Two qubits, and two modes with anisotropic and longitudinal coupling

With Pauli matrices X, Y, Z and untruncated oscillators a and b, in units of a's quantum,
H = Z₁ + Z₂ + a†a + 1.5b†b + [(0.5(X₁ + X₂) + 0.25i(Y₁ + Y₂))a† + h.c.] + 0.4Z₂(b + b†).
Bound the ground energy E from below, by sums of squares and by constraints on the ground state's moments.

Bounds are rounded outwards (lower ones down, upper ones up). Gaps and percentages come from the printed numbers, unless stated otherwise.

H is real and commutes with Z₁Z₂(−1)^(a†a). A Ritz state with up to 8 quanta gives E ≤ −2.48663827, which is S ≈ 0.487 below the uncoupled level at −2.000. Dropping the squares A†A with A = 0.5(X₁ + X₂) + 0.25i(Y₁ + Y₂) + a and 1.5A†A with A = (4/15)Z₂ + b leaves −439/600 + 1.25(Z₁ + Z₂) − 0.5X₁X₂ − 0.125Y₁Y₂, so E ≥ −3.2597, a gap of 1.6 S.

Any other squares A†A may be dropped too, if what remains acts on the qubits alone. Letting A combine a, a†, b, b† and qubit operators of the same symmetry gives −2.5317, closing 94% of that gap. Further terms in A, the best pair first, with the runners-up in brackets:
Z₁a and Z₁a†: −2.5052, 98% closed (in their place, the pair with Z₂a would reach about −2.5052 and that with X₁X₂a −2.5090).
iY₂b and iY₂b†: −2.4948, 99% closed (in their place, the pair with iZ₁Y₂b would reach about −2.4948 and that with iY₂a −2.4951).
Z₁X₂b and Z₁X₂b†: −2.4887, 99.7% closed (in their place, the pair with X₂b would reach about −2.4894 and that with Z₂a −2.4915).

Pruned and rounded, such a certificate is H = R + Σ Qᵢⱼvᵢ†vⱼ, with Q positive semidefinite and given by its lower triangle:
v = (X₁, iY₁, X₂, iY₁Z₂, iZ₁Y₂, a, a†, Z₁a, Z₁a†, iY₂b),
Q = [0.357; −0.534, 0.899; 0.306, −0.456, 0.453; −0.267, 0.469, −0.282, 0.286; 0.278, −0.492, 0.299, −0.303, 0.323; 0.254, −0.196, 0.363, −0.15, 0.158, 0.771; 0.156, −0.276, 0.137, −0.15, 0.158, 0.038, 0.088; 0.05, −0.119, 0.111, −0.116, 0.127, 0.066, 0.046, 0.09; −0.12, 0.209, −0.111, 0.116, −0.123, −0.046, −0.066, −0.038, 0.051; 0, 0, −0.4, 0, 0, 0, 0, 0, 0, 1.5].
Expanding reproduces H's terms with oscillators, for example:
X₁a: 0.254 + 0.156 − 0.119 + 0.209 = 0.5
iY₁a: −0.05 − 0.12 + 0.196 − 0.276 = −0.25
X₂a: 0.363 + 0.137 = 0.5
iY₂a: −0.127 − 0.123 = −0.25
Z₂b: 0.4
a†a: 0.771 + 0.088 + 0.09 + 0.051 = 1
b†b: 1.5
X₁Z₂a: −0.116 + 0.116 = 0
iY₁Z₂a: 0.15 − 0.15 = 0
Z₁X₂a: 0.111 − 0.111 = 0
What remains is R = −2.457 + 0.064Z₁ + 0.062Z₂ − 0.006X₁X₂ + 0.008Y₁Y₂ + 0.064Z₁Z₂, whose lowest eigenvalue gives E ≥ −2.524. This short version closes 95% of the first gap.

Allowing every A that is linear in the oscillators is the same as minimizing ⟨H⟩ over moments of degree 2 with all ⟨A†A⟩ ≥ 0, and gives −2.48683. An eigenstate also has ⟨[H, O]⟩ = 0, which that optimum violates. Of the most violated cases, these four gain most, with shares from unrounded bounds:
[H, X₁X₂b] = 0.4iX₁Y₂ − 1.5X₁X₂b + 2i(X₁Y₂b + Y₁X₂b) − 0.5(X₁Z₂ab − X₁Z₂a†b + Z₁X₂ab − Z₁X₂a†b) + 0.8i(X₁Y₂b² + X₁Y₂b†b) has the mean 0.0026. Imposed alone, it closes under 1% of what is left.
[H, iX₁Y₂b] = 0.4X₁X₂ + 2(X₁X₂b − Y₁Y₂b) − 1.5iX₁Y₂b − X₁Z₂ab − X₁Z₂a†b − 0.5i(Z₁Y₂ab − Z₁Y₂a†b) + 0.8(X₁X₂b² + X₁X₂b†b) has the mean −0.0027. Imposed alone, it closes under 1% of what is left.
[H, iY₁X₂b] = −0.4Y₁Y₂ + 2(X₁X₂b − Y₁Y₂b) − 1.5iY₁X₂b − 0.5i(Y₁Z₂ab − Y₁Z₂a†b) − Z₁X₂ab − Z₁X₂a†b − 0.8(Y₁Y₂b² + Y₁Y₂b†b) has the mean −0.0026. Imposed alone, it closes under 1% of what is left.
[H, X₁a] = −0.5 + 0.25Z₁ − 0.5X₁X₂ − 0.25iX₁Y₂ − X₁a + 2iY₁a − 0.5(Z₁a² − Z₁a†a) has the mean 0.0013. Imposed alone, it closes under 1% of what is left.
A ground state has ⟨O†[H, O]⟩ ≥ 0 as well, since O cannot lower its energy. The cases that limit the fourth moments are
O = a²: ⟨X₁a†²a + X₂a†²a + 0.5i(Y₁a†²a + Y₂a†²a) + 2a†²a²⟩ ≤ 0.
O = ab: ⟨0.4Z₂a†b†a + 0.5(X₁a†b†b + X₂a†b†b) + 0.25i(Y₁a†b†b + Y₂a†b†b) + 2.5a†b†ab⟩ ≤ 0.
O = b²: ⟨0.8Z₂b†²b + 3b†²b²⟩ ≤ 0.

In the table O runs over the products whose commutator fits the degree, and ⟨Oᵢ†[H, Oⱼ]⟩ is a positive matrix.
constraints | moments | lower bound | gap/S | time
degree 2: squares | 65 | −2.48683 | 3.9e-4 | 10 ms
and [H, O] | 65 | −2.486734 | 2.0e-4 | 10 ms
and O†[H, O] | 65 | −2.486734 | 2.0e-4 | 30 ms
degree 4: squares alone | 291 | −2.48683 | 3.9e-4 | 0.2 s
and O†[H, O] for O = a², ab, b² | 291 | −2.486661 | 4.7e-5 | 0.1 s
and [H, O] | 291 | −2.4866458 | 1.5e-5 | 0.2 s
and O†[H, O] | 291 | −2.48663829 | 4.1e-8 | 0.5 s
Squares of degree 4 alone gain nothing, as their quartic terms cannot cancel. The solver's residuals are bounded with the ground state's ‖aᵏψ‖ ≤ 1.5ᵏ and ‖bᵏψ‖ ≤ (4/15)ᵏ, which follow from taking those powers for O. Maximizing ⟨H⟩ under the last row's constraints gives E ≤ −2.4866382 with no trial state.

With ⟨H⟩ held below the Ritz bound, the sixth row encloses these moments of the equal mixture of ground states:
moment | first row's optimum (uncertified) | proved
⟨Z₁⟩ | −0.862 | [−0.8623, −0.8622]
⟨Z₂⟩ | −0.876 | [−0.8763, −0.8762]
⟨X₁a⟩ | −0.314 | [−0.3129, −0.3128]
⟨iY₁a⟩ | 0.212 | [0.2120, 0.2121]
⟨X₂a⟩ | −0.296 | [−0.2954, −0.2952]
⟨iY₂a⟩ | 0.199 | [0.1987, 0.1988]
⟨Z₂b⟩ | −0.224 | [−0.2243, −0.2242]
⟨a²⟩ | 0.202 | [0.2013, 0.2015]
⟨a†a⟩ | 0.161 | [0.1604, 0.1605]